The spectral gap from a supersymmetric partner

(a) On the line let W = (3/2) tanh³x + 2 tanh x + 3/2 and H₋ = −d²/dx² + W² − W′. Bound the gap Δ above its ground state.
(b) As in (a), with W = (3/2) tanh³x + 6 tanh x + 3/2.

Bounds are rounded outwards (lower ones down, upper ones up). Percentages come from the rounded numbers as printed.

(a) With Q = d/dx + W, H₋ = Q†Q annihilates the normalizable exp(−∫W). QQ† has the same spectrum without that zero, so Δ is the lowest level of H = QQ† = −d²/dx² + V, with V = W² + W′. Put t = tanh x ∈ (−1, 1), so that t′ = 1 − t² and V = 9t⁶/4 + 3t⁴/2 + 9t³/2 + 13t²/2 + 6t + 17/4, which tends to 4 on the left and 25 on the right.

The Bakry–Émery bound Δ ≥ inf 2W′ says nothing, as 2W′ = −9t⁴ + 5t² + 4 gets down to 0.

For real w(x), integrating ‖ψ′ + wψ‖² by parts gives H = A†A + U, with A = d/dx + w and U = V + w′ − w². As A†A ≥ 0, Δ ≥ inf U, and a number lies under U if the difference can be written with no negative term.

With w = at³, U = (9/4 − a²)t⁶ + (3/2 − 3a)t⁴ + 9t³/2 + (3a + 13/2)t² + 6t + 17/4, and inf U is largest near a = 0.998. For w = 5t³/6,
  w′ = 5t²/2 − 5t⁴/2 and w² = 25t⁶/36
  U = 14t⁶/9 − t⁴ + 9t³/2 + 9t² + 6t + 17/4
  U − 14/5 = 14t⁶/9 − t⁴ + 9t³/2 + 9t² + 6t + 29/20 = (t + 1/2)²[(t + 2/3)²[(14/9)(t − 7/6)² + 178/81] + (283t/486 + 2563/1944)] + (t + 19/24)² + 41/2880 ≥ 0
so Δ ≥ 14/5 = 2.8.

With w = bt² + a, U = 9t⁶/4 + (3/2 − b²)t⁴ + (9/2 − 2b)t³ + (13/2 − 2ab)t² + (2b + 6)t + 17/4 − a², and inf U is largest near a = 0.794 and b = −1.55. For w = 4/5 − 8t²/5,
  w′ = 16t³/5 − 16t/5 and w² = 64t⁴/25 − 64t²/25 + 16/25
  U = 9t⁶/4 − 53t⁴/50 + 77t³/10 + 453t²/50 + 14t/5 + 361/100
  U − 33/10 = (t + 1/5)²[(9/4)(t² − t/5 − 1)² + (181/50)(t + 894/905)² + 2581/859750] + (81/950)(t + 24/25)² ≥ 0
so Δ ≥ 33/10 = 3.3.

No orthogonality is needed for an upper bound on the partner. Take ψ = φ = e^(−2x) (sech x)^(8/3), so that ψ′/φ = −8t/3 − 2. Averaging over the normalized φ², (n + 16/3)⟨tⁿ⁺¹⟩ = n⟨tⁿ⁻¹⟩ − 4⟨tⁿ⟩, so ⟨t⟩ = −3/4, ⟨t²⟩ = 12/19, ⟨t³⟩ = −459/836, ⟨t⁴⟩ = 27/55 and ⟨t⁶⟩ = 13284/32395. Then
  kinetic = ⟨64t²/9 + 32t/3 + 4⟩ = 256/57 − 8 + 4 = 28/57
  potential = ⟨9t⁶/4 + 3t⁴/2 + 9t³/2 + 13t²/2 + 6t + 17/4⟩ = 29889/32395 + 81/110 − 4131/1672 + 78/19 − 9/2 + 17/4 = 788773/259160
and Δ ≤ 28/57 + 788773/259160 < 3.535.

So 3.300 ≤ Δ ≤ 3.535, a gap of 6.7% of Δ itself. Numerically (uncertified) Δ ≈ 3.5245. On the same scale the lower bounds 2.800 and 3.300 miss it by 21% and 6.4%, and the upper by 0.30%.

(b) Put t = tanh x ∈ (−1, 1), so that t′ = 1 − t² and V = 9t⁶/4 + 27t⁴/2 + 9t³/2 + 69t²/2 + 18t + 33/4, which tends to 36 on the left and 81 on the right.

The Bakry–Émery bound Δ ≥ inf 2W′ says nothing, as 2W′ = −9t⁴ − 3t² + 12 gets down to 0.

With w = at², U = 9t⁶/4 + (27/2 − a²)t⁴ + (9/2 − 2a)t³ + 69t²/2 + (2a + 18)t + 33/4, and inf U is largest near a = −5.31. For w = −4t²,
  w′ = 8t³ − 8t and w² = 16t⁴
  U = 9t⁶/4 − 5t⁴/2 + 25t³/2 + 69t²/2 + 10t + 33/4
  U − 7 = 20(t + 1/4)² + t²(t + 1)[(t + 1)[(9/4)(t − 1)² + 2] + 17/2] + 7t²/4 ≥ 0
so Δ ≥ 7.

Take ψ = φ = e^(−2x) sech⁶x, so that ψ′/φ = −6t − 2. Averaging over the normalized φ², (n + 12)⟨tⁿ⁺¹⟩ = n⟨tⁿ⁻¹⟩ − 4⟨tⁿ⟩, so ⟨t⟩ = −1/3, ⟨t²⟩ = 7/39, ⟨t³⟩ = −9/91, ⟨t⁴⟩ = 17/273 and ⟨t⁶⟩ = 43/1547. Then
  kinetic = ⟨36t² + 24t + 4⟩ = 84/13 − 8 + 4 = 32/13
  potential = ⟨9t⁶/4 + 27t⁴/2 + 9t³/2 + 69t²/2 + 18t + 33/4⟩ = 387/6188 + 153/182 − 81/182 + 161/26 − 6 + 33/4 = 1967/221
and Δ ≤ 32/13 + 1967/221 = 2511/221 < 11.37.

So 7.00 ≤ Δ ≤ 11.37, a gap of 39% of Δ itself. Numerically (uncertified) Δ ≈ 11.243. On the same scale the lower bound misses it by 38%, and the upper by 1.1%.